Cutting a C₂₄H₁₆ cation with five hexagons into fragments: lower bounds in the Hubbard model

The neutral parent is C₂₄H₁₆, with the SMILES C=C1C=CC(=C2C=CC3=CC4=CC=CC5=CC=CC(=C54)C3=C2)C=C1. Its 24 carbons, numbered in that order, have one π orbital each, and the 28 bonds are 1–2–…–20, 21–22, 23–24, 2–24, 5–23, 6–22, 9–21, 11–20, 15–20 and 19–21. The Hamiltonian is H = −t Σ hᵢⱼ + U Σ nᵢ↑nᵢ↓, where hᵢⱼ = Σσ (c†ᵢσ cⱼσ + h.c.) hops along a bond. Here t = 1 and U = 2, so energies are in units of t.

We bound E₀, the lowest energy of this finite lattice model with 23 π electrons, using interacting pieces of at most six atoms.

Bounds are rounded outwards (lower ones down, upper ones up), unless marked “about”. Gaps and percentages come from the printed numbers.

From above, the best determinant found gives −21.946 and a matrix-product state of bond dimension 300 gives E₀ ≤ −23.361, with a hopping energy of −31.3. For a lower bound, put xᵢ = nᵢ − 1 and qᵢ = xᵢ²/2. Since Σxᵢ = −1, the on-site terms equal 2Σqᵢ − 1, and any multiple μ(Σxᵢ + 1) can be subtracted. If H is cut into pieces, E₀ is at least the sum of their lowest eigenvalues, each taken over all electron numbers N and spins S (Anderson's bound).

Start with the bonds. Each term is shared equally among those of the 28 pieces that contain it. Here μ = −1.8, which leaves a constant of 0.8. Like pieces share a row.

piece | how many | N, S | energy ≥
−h₁₂ + 2q₁ + (2/3)q₂ + 1.8x₁ + 0.6x₂ | 1 | 2, 0 | −1.622
−h₂₃ + (2/3)q₂ + q₃ + 0.6x₂ + 0.9x₃ | 14 | 2, 0 | −1.641
−h₃₄ + q₃ + q₄ + 0.9(x₃ + x₄) | 7 | 2, 0 | −1.562
−h₅₆ + (2/3)(q₅ + q₆) + 0.6(x₅ + x₆) | 6 | 2, 0 | −1.695

So E₀ ≥ 0.8 − 1.622 − 14×1.641 − 7×1.562 − 6×1.695 = −44.900. The pieces' ground states disagree: ⟨q₂⟩ is 0.203 in {2, 3} but 0.217 in {1, 2} (the symmetry-averaged trial state has 0.195). Moving a little of a term to the piece where it contributes the higher energy raises the sum.

The next table tunes the shares, then adds a free-electron piece that spans the whole graph (its minimum is −Σ|one-electron levels|), and then lets overlapping pieces trade terms Sᵢ·Sⱼ, xᵢxⱼ and longer hops that cancel in the sum. Each entry has its own tuned μ. A piece that lies inside a larger one is dropped. A linking piece is a bond that those rings miss, with its neighbours if that makes at most six.

pieces | how many | atoms in each | equal | tuned | free piece | trades | gap/hopping energy | seconds
bonds | 28 | 2 | −44.84 | −44.58 | −30.30 | −30.30 | 22% | 3.7
stars (an atom and its neighbours) | 23 | 3–4 | −28.52 | −26.61 | −26.43 | −26.14 | 8.9% | 10
connected triples | 41 | 3 | −31.66 | −30.39 | −27.67 | −27.42 | 13% | 16
hexagons with linking pieces | 7 | 4–6 | −27.66 | −27.10 | −25.89 | −25.55 | 7.0% | 33
connected sets of four | 68 | 4 | −31.79 | −26.29 | −26.13 | −25.33 | 6.3% | 180
bonds with all their neighbours | 27 | 4–6 | −28.56 | −25.98 | −25.83 | −24.58 | 3.9% | 120

For the bonds with all their neighbours, the three steps remove 50%, 3% and 24% of the equal shares' gap. The connected sets of four end above the hexagons with linking pieces, although the latter have up to six atoms. Without the free piece, the tuned bonds do worse than simply dropping U, which gives about −32.81.

Here is a whole certificate on the hexagons with linking pieces, with the shares from the column “free piece” rounded. Here μ = −0.6, which leaves a constant of −0.4. A piece's slack is its mean in the trial state less its bound.

piece | copies | N, S | energy ≥ | slack
−0.95h₁₂ − 0.55(h₂₃ + h₂,₂₄) + 2q₁ + 1.65q₂ + 0.6x₁ + 0.25x₂ | 1 | tie, 2 to 4 electrons | −1.813 | 0.126
−0.4(h₂₃ + h₂,₂₄) − 0.9(h₃₄ + h₂₃,₂₄) − 0.6(h₄₅ + h₅,₂₃) + 0.35q₂ + 2(q₃ + q₂₄) + 1.95(q₄ + q₂₃) + 0.9q₅ + 0.35x₂ + 0.6(x₃ + x₂₄) + 0.55(x₄ + x₂₃) + 0.4x₅ | 1 | 5, 1/2 | −3.302 | 0.309
−0.2(h₄₅ + h₅,₂₃) − 0.6h₅₆ − 0.3h₆₇ − 0.35h₆,₂₂ + 0.05(q₄ + q₂₃) + 1.1q₅ + 1.5q₆ + 0.1q₇ + 0.3q₂₂ + 0.15x₅ + 0.2x₆ + 0.05(x₇ + x₂₂) | 1 | 5, 1/2 | −1.288 | 0.217
−0.45h₆₇ − 0.3(h₆,₂₂ + h₉,₂₁) − 0.85h₇₈ − 0.55h₈₉ − 0.4h₂₁,₂₂ + 0.5q₆ + 1.9q₇ + 2q₈ + 1.2q₉ + 1.5q₂₁ + 1.7q₂₂ + 0.35x₆ + 0.5(x₇ + x₂₂) + 0.55x₈ + 0.3x₉ + 0.4x₂₁ | 1 | 5, 1/2 | −2.152 | 0.372
−0.45h₉,₁₀ − 0.15(h₉,₂₁ + h₁₁,₂₀) − 0.4h₁₀,₁₁ − 0.1(h₁₉,₂₀ + h₁₉,₂₁) + 0.8(q₉ + q₁₁) + 2q₁₀ + 0.4q₁₉ + 0.5(q₂₀ + q₂₁) + 0.25x₉ + 0.55x₁₀ + 0.2x₁₁ + 0.15(x₁₉ + x₂₀ + x₂₁) | 1 | 6, 0 | −0.912 | 0.357
−0.55(h₁₁,₁₂ + h₁₄,₁₅) − 0.2h₁₁,₂₀ − 0.95(h₁₂,₁₃ + h₁₃,₁₄) − 0.15h₁₅,₂₀ + 1.2q₁₁ + 2(q₁₂ + q₁₃ + q₁₄) + q₁₅ + 0.75q₂₀ + 0.35x₁₁ + 0.6(x₁₂ + x₁₃ + x₁₄) + 0.3x₁₅ + 0.2x₂₀ | 1 | 5, 1/2 | −2.719 | 0.328
−0.55(h₁₅,₁₆ + h₁₈,₁₉) − 0.15h₁₅,₂₀ − 0.95(h₁₆,₁₇ + h₁₇,₁₈) − 0.2h₁₉,₂₀ + q₁₅ + 2(q₁₆ + q₁₇ + q₁₈) + 1.6q₁₉ + 0.75q₂₀ + 0.3(x₁₅ + x₂₀) + 0.6(x₁₆ + x₁₇ + x₁₈) + 0.4x₁₉ | 1 | 5, 1/2 | −2.688 | 0.357
−0.05(h₁₂ + h₂₃ + h₂,₂₄ + h₁₂,₁₃ + h₁₃,₁₄ + h₁₆,₁₇ + h₁₇,₁₈) − 0.1(h₃₄ + h₂₃,₂₄) − 0.2(h₄₅ + h₅,₂₃) − 0.4h₅₆ − 0.25h₆₇ − 0.35h₆,₂₂ − 0.15h₇₈ − 0.45(h₈₉ + h₁₁,₁₂ + h₁₄,₁₅ + h₁₅,₁₆ + h₁₈,₁₉) − 0.55(h₉,₁₀ + h₉,₂₁) − 0.6(h₁₀,₁₁ + h₂₁,₂₂) − 0.65h₁₁,₂₀ − 0.7(h₁₅,₂₀ + h₁₉,₂₀) − 0.9h₁₉,₂₁ + 0.05(x₄ + x₅ + x₆ + x₇ + x₈ + x₉ + x₁₀ + x₁₁ + x₁₉ + x₂₁ + x₂₂ + x₂₃) − 0.05x₂₀ | 1 | free | −10.755 | 0.602

So E₀ ≥ −0.4 − 1.813 − 3.302 − 1.288 − 2.152 − 0.912 − 2.719 − 2.688 − 10.755 = −26.029. The slacks add up to 2.668, which is this certificate's gap, and 23% of that lies in the free piece. The best entry in the table of all the cuts gives −24.58 ≤ E₀ ≤ −23.361.